Ising model on the body-centred tetragonal lattice, with J₁, J₂, J₃, J₄, J₅ and h

The infinite body-centred tetragonal lattice consists of the integer points (x, y, z) with all three coordinates even or all odd, with metric R² = x² + y² + 3z². Each site has a spin σ = ±1, and H = Σ J σᵢσⱼ − Σ h σᵢ, counting each pair once, with couplings labelled by symmetry class.

class | R² | example | pairs per site
1 | 4 | (0,0,0) to (2,0,0) | 2
2 | 5 | (0,0,0) to (1,1,1) | 4
3 | 8 | (0,0,0) to (2,2,0) | 2
4 | 12 | (0,0,0) to (0,0,2) | 1
5 | 13 | (0,0,0) to (3,1,1) | 8

Bound the ground-state energy per site, E₀, for (J₁, J₂, J₃, J₄, J₅, h) = (−10, 6, 6, −2, −1, 14), (4, 1, −1, 4, 1, 28), (3, 2, 1, −1, −1, 18), (3, 3, 1, 1, −1, 5), (3, 3, 1, 1, 1, 25) and (8, 6, 7, 5, 1, 58).

With spatial averages M = ⟨σ⟩ and C = ⟨σᵢσⱼ⟩, the energy per site is E = 2J₁C₁ + 4J₂C₂ + 2J₃C₃ + J₄C₄ + 8J₅C₅ − hM. An inequality that holds in every state of a small cluster can be averaged over all the cluster's symmetry images. That makes it a linear constraint on these moments in any configuration, periodic or not. Below, a, b, c, … are the values on a cluster's sites, in order, and brackets give the classes of their pairs. Each step adds a constraint that the last optimum violates, and minimizes E again. The steps were picked from a wider search, with the final certificate known.

For (−10, 6, 6, −2, −1, 14), E = −14M − 20C₁ + 24C₂ + 12C₃ − 2C₄ − 8C₅. Term by term, E ≥ −80 at the moments (M, C₁, C₂, C₃, C₄, C₅) = (1, 1, −1, −1, 1, 1).
On the pair a (0,0,0), b (2,2,0) [in class 3], L₁ = ⟨(1−a)(1−b)⟩ = 1 − 2M + C₃ ≥ 0. It was −2 at the last optimum; now linear programming gives E ≥ −66 at (0, 1, −1, −1, 1, 1).
On the triangle a (−2,0,0), b (0,0,0), c (1,1,1) [ab in class 1; bc in 2; ac in 5], ⟨(b+c−a)²⟩ = 3 − 2C₁ + 2C₂ − 2C₅ ≥ 1, as the sum is odd, so L₂ = 1 − C₁ + C₂ − C₅ ≥ 0. It was −2; now E ≥ −50 at (0, 1, −1, −1, 1, −1).
On (0,0,0), (2,0,0), (0,2,0) [ab, ac in 1; bc in 3], (b+c−a)² ≥ 1 gives L₃ = 1 − 2C₁ + C₃ ≥ 0. It was −2; now E ≥ −40 at (1, 1, −1, 1, 1, −1).
On (0,0,0), (1,1,1) [in class 2], L₄ = ⟨(1−a)(1−b)⟩ = 1 − 2M + C₂ ≥ 0. It was −2; now E ≥ −38 at (0, 0, −1, −1, 1, 0).
On (0,0,0), (2,2,0), (1,1,1) [ac, bc in 2; ab in 3], (a+b+c)² ≥ 1 gives L₅ = 1 + 2C₂ + C₃ ≥ 0. It was −2; now E ≥ −28 at (1/3, 1/3, −1/3, −1/3, 1, 1/3).
The certificate is E + 28 = L₁ + 8L₂ + 6L₃ + 6L₄ + 5L₅ + 2(1 − C₄), in which no term is negative. From above, a search of periodic cells suggests σ = −1 only where y ≡ 0 mod 3 (3-site cell). Per cell 2 of 6, 8 of 12, 4 of 6, 0 of 3 and 8 of 24 pairs are antiparallel, which matches the optimum, so E₀ = −28.
Relative to the ordering energy (a uniformly random configuration’s energy minus this one’s), 28, the gap went 186%, 136%, 79%, 43%, 36%, 0, and dropping one constraint reopens it to 3.6% (L₁), 50% (L₂), 29% (L₃), 43% (L₄) or 36% (L₅). For general couplings the multipliers are (4J₁ − 8J₂ + 8J₃ − 32J₅ + h)/6 on L₁, −8J₅ on L₂, 4J₅ − J₁ on L₃, (4J₂ + 16J₅ + h − 2J₁ − 4J₃)/3 on L₄, (2J₁ + 8J₂ + 4J₃ + 8J₅ − h)/6 on L₅ and −J₄ on (1 − C₄). Varying h alone, the proof holds for 8 ≤ h ≤ 44. Below 8 the structure is beaten by σ = −1 only where x ≡ 0 mod 2 (2-site cell), with moments (0, 1, −1, 1, 1, −1). Above 44 it is beaten by σ = +1 everywhere, with moments (1, 1, 1, 1, 1, 1).

For (4, 1, −1, 4, 1, 28), E = −28M + 8C₁ + 4C₂ − 2C₃ + 4C₄ + 8C₅. With L₁ to L₅, E ≥ −46 at (1, −1, 1, 1, −1, −1).
On (0,0,0), (3,1,1) [in class 5], L₆ = ⟨(1−a)(1−b)⟩ = 1 − 2M + C₅ ≥ 0. It was −2; now E ≥ −30 at (1, −1, 1, 1, −1, 1).
On (0,0,0), (2,0,0) [in class 1], L₇ = ⟨(1−a)(1−b)⟩ = 1 − 2M + C₁ ≥ 0. It was −2; now E ≥ −26 at (0, −1, −1, 1, −1, −1).
On (0,0,0), (0,2,0), (3,1,1) [ab in 1; ac, bc in 5], (a+b+c)² ≥ 1 gives L₈ = 1 + C₁ + 2C₅ ≥ 0. It was −2; now E ≥ −22 at (1/3, −1/3, −1/3, 1, −1, −1/3).
On (0,0,0), (0,0,2) [in class 4], L₉ = ⟨(1−a)(1−b)⟩ = 1 − 2M + C₄ ≥ 0. It was −2/3; now E ≥ −58/3 at (1/3, −1/3, −1/3, 1, −1/3, −1/3).
On the tetrahedron a (0,0,0), b (0,2,0), c (1,1,1), d (3,1,1) [ab, cd in 1; ac, bc in 2; ad, bd in 5], ⟨(a+b+c+d−1)²⟩ = 5 − 8M + 4C₁ + 4C₂ + 4C₅ ≥ 1, so L₁₀ = 1 − 2M + C₁ + C₂ + C₅ ≥ 0. It was −2/3; now E ≥ −50/3 at (1/3, −1/3, 1/3, 1, −1/3, −1/3).
On (−2,0,0), (0,2,0), (1,1,1) [bc in 2; ab in 3; ac in 5], (a−b+c)² ≥ 1 gives L₁₁ = 1 − C₂ − C₃ + C₅ ≥ 0. It was −2/3; now E ≥ −16 at (1/2, 0, 0, 1, 0, 0).
The certificate is E + 16 = 2L₆ + 3L₇ + 4L₉ + 5L₁₀ + L₁₁ + (1 − C₃). Take σ = −1 only where x + y + z ≡ 0 mod 4 (4-site cell). Per cell 4 of 8, 8 of 16, 0 of 8, 2 of 4 and 16 of 32 pairs are antiparallel, which matches the optimum, so E₀ = −16.
Relative to the ordering energy, 16, the gap went 188%, 88%, 63%, 38%, 21%, 4.2%, 0, and dropping one constraint reopens it to 4.2% (L₆), 38% (L₇), 25% (L₉), 21% (L₁₀) or 4.2% (L₁₁). The simpler choice of σ = −1 only where x + y + z ≡ 0 mod 3 (3-site cell) has moments (1/3, −1/3, 0, 1/3, −1/3, 1/3), so the certificate's nonzero terms are L₆ = 2/3, L₁₀ = 1/3, L₁₁ = 1 and 1 − C₃ = 2/3, and it lies 2·(2/3) + 5·(1/3) + 1 + 2/3 = 14/3 above the lower bound.

For (3, 2, 1, −1, −1, 18), E = −18M + 6C₁ + 8C₂ + 2C₃ − C₄ − 8C₅. With L₁ to L₁₁, E ≥ −21 at (0, −1, −1, 1, 1, 1).
On the sites of L₈, (a+b−c)² ≥ 1 gives L₁₂ = 1 + C₁ − 2C₅ ≥ 0. It was −2; now E ≥ −15 at (1/3, −1/3, −1/3, −1/3, 1, 1/3).
On the tetrahedron a (0,0,0), b (2,0,0), c (1,−1,1), d (1,1,1) [ab, cd in 1; ac, ad, bc, bd in 2], ⟨(a+b+c+d−1)²⟩ = 5 − 8M + 4C₁ + 8C₂ ≥ 1, so L₁₃ = 1 − 2M + C₁ + 2C₂ ≥ 0. It was −2/3; now E ≥ −14 at (1/2, 0, 0, 0, 1, 1/2).
On a (0,0,0), b (2,0,0), c (0,2,0), d (2,2,0), e (1,1,1) [ab, ac, bd, cd in 1; ae, be, ce, de in 2; ad, bc in 3], ⟨(a+b+c+d+e−2)²⟩ = 9 − 20M + 8C₁ + 8C₂ + 4C₃ ≥ 1, so L₁₄ = 2 − 5M + 2C₁ + 2C₂ + C₃ ≥ 0. It was −1/2; now E ≥ −149/11 at (5/11, 3/11, −1/11, −1/11, 1, 7/11).
On (0,0,0), (3,1,1), (1,3,1) [bc in 3; ab, ac in 5], (b+c−a)² ≥ 1 gives L₁₅ = 1 + C₃ − 2C₅ ≥ 0. It was −4/11; now E ≥ −67/5 at (3/5, 1/5, 1/5, 1/5, 1, 3/5).
The certificate is E + 67/5 = (2/5)L₁ + (28/5)L₄ + (18/5)L₁₂ + (6/5)L₁₄ + (2/5)L₁₅ + (1 − C₄). Take σ = −1 only where 2x + y ≡ 0 mod 5 (5-site cell). Per cell 4 of 10, 8 of 20, 4 of 10, 0 of 5 and 8 of 40 pairs are antiparallel, which matches the optimum, so E₀ = −67/5.
Relative to the ordering energy, 67/5, the gap went 57%, 12%, 4.5%, 1.1%, 0, and dropping one constraint reopens it to 12% (L₄), 19% (L₁₂), 4.5% (L₁₄) or 1.1% (L₁₅). Dropping just L₁ costs nothing. As C₁ = 1/5 − (1/5)L₁ − (4/5)L₄ + (1/5)L₁₂ + (2/5)L₁₄ − (1/5)L₁₅, any configuration within ε of E₀ has 1/5 − (1/2)ε ≤ C₁ ≤ 1/5 + (1/3)ε.

For (3, 3, 1, 1, −1, 5), E = −5M + 6C₁ + 12C₂ + 2C₃ + C₄ − 8C₅. With L₁ to L₁₅, E ≥ −37/3 at (−2/3, −1/3, −1, 1, −1, 1/3).
On (0,0,0), (2,0,0), (1,1,1) [ab in 1; ac, bc in 2], (a+b+c)² ≥ 1 gives L₁₆ = 1 + C₁ + 2C₂ ≥ 0. It was −4/3; now E ≥ −11 at (0, 0, −1/2, 0, −1, 1/2).
On (0,0,0), (3,1,1), (0,0,2) [ac in 4; ab, bc in 5], (a−b+c)² ≥ 1 gives L₁₇ = 1 + C₄ − 2C₅ ≥ 0. It was −1; now E ≥ −10 at (0, 0, −1/2, 0, 0, 1/2).
On a (3,1,−1), b (0,0,0), c (2,0,0), d (0,2,0), e (3,1,1) [bc, bd in 1; ac, ce in 2; cd in 3; ae in 4; ab, ad, be, de in 5], ⟨(a−b+c−d+e)²⟩ = 5 + 4C₂ − 2C₃ + 2C₄ − 8C₅ ≥ 1, so L₁₈ = 2 + 2C₂ − C₃ + C₄ − 4C₅ ≥ 0. It was −1; now E ≥ −29/3 at (0, −1/3, −1/3, −1/3, −1/3, 1/3).
On the sites of L₁₄, ⟨(a+b+c+d+e)²⟩ = 5 + 8C₁ + 8C₂ + 4C₃ ≥ 1, so L₁₉ = 1 + 2C₁ + 2C₂ + C₃ ≥ 0. It was −2/3; now E ≥ −9 at (0, 0, −1/2, 0, 1, 1/2).
The certificate is E + 9 = L₂ + (1/2)L₁₂ + (5/2)L₁₃ + L₁₅ + L₁₈ + 2L₁₉. Take σ = −1 only where 3x − y ≡ 0, 2 mod 8 (4-site cell). Per cell 4 of 8, 12 of 16, 4 of 8, 0 of 4 and 8 of 32 pairs are antiparallel, which matches the optimum, so E₀ = −9.
Relative to the ordering energy, 9, the gap went 37%, 22%, 11%, 7.4%, 0, and dropping one constraint reopens it to 11% (L₁₃), 2.2% (L₁₅), 11% (L₁₈) or 7.4% (L₁₉). Dropping just L₂ or L₁₂ costs nothing. For general couplings the multipliers are (6J₂ − 2J₁ − 2J₃ − 6J₄ − 4J₅ − h)/3 on L₂, (4J₁ − 8J₃ − 12J₄ − 16J₅ − h)/6 on L₁₂, h/2 on L₁₃, (5J₃ + 3J₄ + h − J₁ − 3J₂ − 2J₅)/3 on L₁₅, J₄ on L₁₈ and (J₁ + 3J₂ + J₃ + 2J₅ − h)/3 on L₁₉. Varying h alone, the proof holds for 2 ≤ h ≤ 8.

For (3, 3, 1, 1, 1, 25), E = −25M + 6C₁ + 12C₂ + 2C₃ + C₄ + 8C₅. With L₁ to L₁₉, E ≥ −14 at (1/3, 1/3, −1/3, −1/3, −1/3, −1/3).
On the tetrahedron a (2,0,0), b (0,2,0), c (−1,−1,1), d (1,1,1) [ad, bd in 2; ab, cd in 3; ac, bc in 5], ⟨(a+b+c+d−1)²⟩ = 5 − 8M + 4C₂ + 4C₃ + 4C₅ ≥ 1, so L₂₀ = 1 − 2M + C₂ + C₃ + C₅ ≥ 0. It was −2/3; now E ≥ −13 at (0, 1, −1, 1, −1, −1).
On the tetrahedron a (1,1,−1), b (0,0,0), c (2,0,0), d (1,1,1) [bc in 1; ab, ac, bd, cd in 2; ad in 4], ⟨(a+b+c+d−1)²⟩ = 5 − 8M + 2C₁ + 8C₂ + 2C₄ ≥ 1, so L₂₁ = 2 − 4M + C₁ + 4C₂ + C₄ ≥ 0. It was −2; now E ≥ −86/7 at (3/7, 1/7, −1/7, 1/7, 1/7, −1/7).
On a (0,0,0), b (2,0,0), c (0,2,0), d (2,2,0), e (1,−1,1), f (−1,1,1), g (1,1,1) [ab, ac, bd, cd, eg, fg in 1; ae, af, ag, be, bg, cf, cg, dg in 2; ad, bc, ef in 3; bf, ce, de, df in 5], ⟨(a+b+c+d+e+f+g−2)²⟩ = 11 − 28M + 12C₁ + 16C₂ + 6C₃ + 8C₅ ≥ 1, so L₂₂ = 5 − 14M + 6C₁ + 8C₂ + 3C₃ + 4C₅ ≥ 0. It was −10/7; now E ≥ −47/4 at (1/4, 1/2, −1/2, 1/2, 1/2, −1/2).
The certificate is E + 47/4 = (11/8)L₄ + (23/8)L₆ + (11/4)L₁₀ + (7/8)L₂₀ + L₂₁ + (3/8)L₂₂. Take σ = −1 only at (0,0,0), (2,0,0), (0,2,0), with periods (4,0,0), (0,4,0), (2,2,2) (8-site cell). Per cell 4 of 16, 24 of 32, 4 of 16, 2 of 8 and 48 of 64 pairs are antiparallel, which matches the optimum, so E₀ = −47/4.
Relative to the ordering energy, 47/4, the gap went 19%, 11%, 4.6%, 0, and dropping one constraint reopens it to 7.2% (L₆), 1.6% (L₁₀), 2.1% (L₂₀), 11% (L₂₁) or 4.6% (L₂₂). Dropping just L₄ costs nothing. As C₅ = −1/2 − (1/4)L₄ − (1/4)L₆ + (3/2)L₁₀ + (3/4)L₂₀ − (1/4)L₂₂, any configuration within ε of E₀ has −1/2 − (2/3)ε ≤ C₅ ≤ −1/2 + (6/7)ε.

For (8, 6, 7, 5, 1, 58), E = −58M + 16C₁ + 24C₂ + 14C₃ + 5C₄ + 8C₅. With L₁ to L₂₂, E ≥ −25 at (1/4, 0, −1/8, −1/2, −1/2, 1/4).
On the rhombus a (0,0,0), b (−1,−1,1), c (1,1,1), d (0,0,2) [ab, ac, bd, cd in 2; bc in 3; ad in 4], ⟨(a+b+c+d−1)²⟩ = 5 − 8M + 8C₂ + 2C₃ + 2C₄ ≥ 1, so L₂₃ = 2 − 4M + 4C₂ + C₃ + C₄ ≥ 0. It was −1/2; now E ≥ −123/5 at (1/5, −1/5, 0, −3/5, −3/5, 1/5).
On the square a (0,0,0), b (2,0,0), c (0,2,0), d (2,2,0) [ab, ac, bd, cd in 1; ad, bc in 3], ⟨(a+b+c+d−1)²⟩ = 5 − 8M + 8C₁ + 4C₃ ≥ 1, so L₂₄ = 1 − 2M + 2C₁ + C₃ ≥ 0. It was −2/5; now E ≥ −73/3 at (1/3, 0, 0, −1/3, −1/3, 1/6).
The certificate is E + 73/3 = (14/3)L₁ + (11/3)L₉ + (4/3)L₁₄ + 2L₂₂ + (4/3)L₂₃ + (2/3)L₂₄. Take σ = −1 only where 3x + 2y + 3z ≡ 0, 4 mod 12 (6-site cell). Per cell 6 of 12, 12 of 24, 8 of 12, 4 of 6 and 20 of 48 pairs are antiparallel, which matches the optimum, so E₀ = −73/3.
Relative to the ordering energy, 73/3, the gap went 2.7%, 1.1%, 0, and dropping one constraint reopens it to 3.5% (L₁), 15% (L₉), 2.7% (L₁₄), 8.6% (L₂₂), 2.7% (L₂₃) or 1.1% (L₂₄). The simpler choice of σ = −1 only where x + y + z ≡ 0 mod 3 (3-site cell) has moments (1/3, −1/3, 0, 1/3, −1/3, 1/3), so the certificate's nonzero terms are L₁ = 2/3, L₂₂ = 2/3 and L₂₃ = 2/3, and it lies (14/3)·(2/3) + 2·(2/3) + (4/3)·(2/3) = 16/3 above the lower bound.

The searches whose results were kept took 1 s.